Boundary terms in a cluster bound for the Kondo lattice model on the square bilayer at n = 1

Spin-½ electrons move on an infinite two-dimensional lattice with sites A and B in each cell. Each site i also has a localized spin ½, labelled i′. Each cell's bonds, with the far end's cell offset in brackets, are of two types:
  α: A–A(1,0), B–B(1,0), A–A(0,1), B–B(0,1), with t = 1
  β (between the layers): A–B, with t = 0.7
Each site has five bonds.

  H = −Σ_bonds t T_ij + Σ_sites J_K S_i·S_i′,

with T_ij = Σ_σ (c†_iσ c_jσ + h.c.) and S_i the spin at i. Here J_K = −2. There is n = 1 electron per site, and e is the ground-state energy per site.

Take the cluster A00 B00 A01 A10, with sites numbered 1 to 4 in that order. Sites are named by position, so B10 is site B of cell (1,0). Which equalities between the means of equivalent operators raise its lower bound on e most, starting from equal weights?

Bounds are rounded outwards (lower ones down, upper ones up). Gaps and percentages come from the printed numbers.

Averaging a ground state over the lattice's symmetries keeps its energy and gives equivalent terms equal means. All sites are equivalent. So if a cluster operator h has the same total coefficient, for each type of term, as one cell of H, then 2e = ⟨h⟩, which is at least the lowest level λ of h over all sectors of particle number and Sᶻ. Particle–hole symmetry makes a chemical potential unnecessary. A cluster's means refer to the lowest state of h, or to a mixture if there are several. The cluster has the bonds α 13 14, β 12. Equal weights give
  h = −2(T_13 + T_14) − 0.7 T_12 − (S_1·S_1′ + S_2·S_2′ + S_3·S_3′ + S_4·S_4′),
and e ≥ −3.1828. The largest sector has 346 states. Some of the means that should agree are (uncertified)
  S_1·S_1′ 0.041, S_2·S_2′ 0.237, S_3·S_3′ 0.147.

Upper bounds come from trial states. Uncorrelated sites, filled at random so as to minimize just the on-site terms, have energy −0.5. A Fermi sea among frozen local spins (hardly any net spin) gives e ≤ −1.8577. Separate strips holding 3/5 of the bonds, in matrix-product states of bond dimension 50, give e ≤ −1.4960. A gap is the distance from a lower bound to −1.8577, relative to the energy −0.5 + 1.8577 = 1.3577 gained over the uncorrelated sites.

If operators F and G are equivalent in the lattice, a multiple of F − G may be added to h, and the best one forces ⟨F⟩ = ⟨G⟩. Below, operators are averaged over the permutations generated by (3 4). We write q_i = n_i − 1. For the five types of operator whose means disagree most, among simple ones on up to three orbitals, imposing just the most violated relation gives
  q_1² − q_2², with mean 0.443: e ≥ −3.1237;
  S_1·S_2′ − S_1′·S_2, with mean 0.218: e ≥ −3.1807;
  S_2·S_2′ − S_1·S_1′, with mean 0.196: e ≥ −3.0904;
  S_1·S_3′ − S_1′·S_3, with mean 0.187: e ≥ −3.1765;
  q_3² S_1·S_3′ − q_1² S_1′·S_3, with mean 0.125: e ≥ −3.1742.
Each step below makes such trials and keeps the best, reoptimizing all coefficients. An arrow is a translation, and ~ another symmetry.
step | F | G | their sites | ⟨F⟩, ⟨G⟩ before | both after | lower bound | its rise as a share of the starting gap
1 | S_2·S_2′ | S_1·S_1′ | B00 ~ A00 | 0.237, 0.041 | 0.060 | −3.0904 | 7.0%
2 | q_3² S_1·S_3′ | q_1² S_1′·S_3 | A01 A00 ~ A00 A01 | 0.021, −0.100 | 0.029 | −3.0755 | 1.1%
3 | S_3·S_3′ | S_1·S_1′ | A01 → A00 | 0.140, 0.049 | 0.083 | −3.0089 | 5.0%
4 | q_1² | q_2² | A00 ~ B00 | 0.473, 0.324 | 0.473 | −3.0089 | 0%
5 | q_1² | q_3² | A00 → A01 | 0.473, 0.436 | 0.473 | −3.0089 | 0%

At step 3 the largest mismatch, 0.427 between q_1² and q_2², would have gained 0.0030, against 0.0666 for the one kept. Steps 2, 4 and 5 bring in operators that h did not contain. Rounded to three decimals, which removes steps 2, 4 and 5, the final certificate adds to h
  (S_2·S_2′ − S_1·S_1′) + 2(S_3·S_3′ − S_1·S_1′).
With 0, 1, 2, … electrons the lowest levels are about 0.00, −3.46, −6.018, −6.018, −6.018, −6.018, −6.018, −3.46, 0.00. The proved minimum gives e ≥ −6.0177/2 ≥ −3.0089.

Optimizing the weights of H's terms imposes 2 relations and gives −3.0089. Whole families (on any orbitals, primed or not), with X_ij = Σ_σ (c†_iσ c_jσ + h.c.)(n_i,−σ − ½) and S_ij = ½ c†_i σ c_j + h.c. (σ being the Pauli matrices), add to that:
family | more relations | lower bound | share of that gap closed
+ the families on up to two orbitals together | 6 | −3.0089 | 0%
+ the families on up to three orbitals together | 16 | −3.0078 | 0.1%
The families q_k² S_i·S_j, q_i², S_i·S_j, X_ij and S_k·S_ij, with 16 relations in all, gain next to nothing alone and have no row. The last row took 0.9 s from a warm start, and the five chosen relations reach 99.4% of its gain over their starting point.

The gap 1.1501 of the best bound splits among the terms of H by the difference of their uncertified means:
term | coefficient per site | mean in the bound | in the best trial state | part of the gap
S_i·S_i′ | −2 | 0.0809 | 0.1013 | −0.041
T_ij on α bonds | −2 | 1.3406 | 0.7341 | 1.213
T_ij on β bonds | −0.35 | 0.4706 | 0.5346 | −0.022

Result: −3.0078 ≤ e ≤ −1.8577, a gap of 85%. The lower bound comes from adding the families on up to three orbitals together, by a separate certificate that is not shown.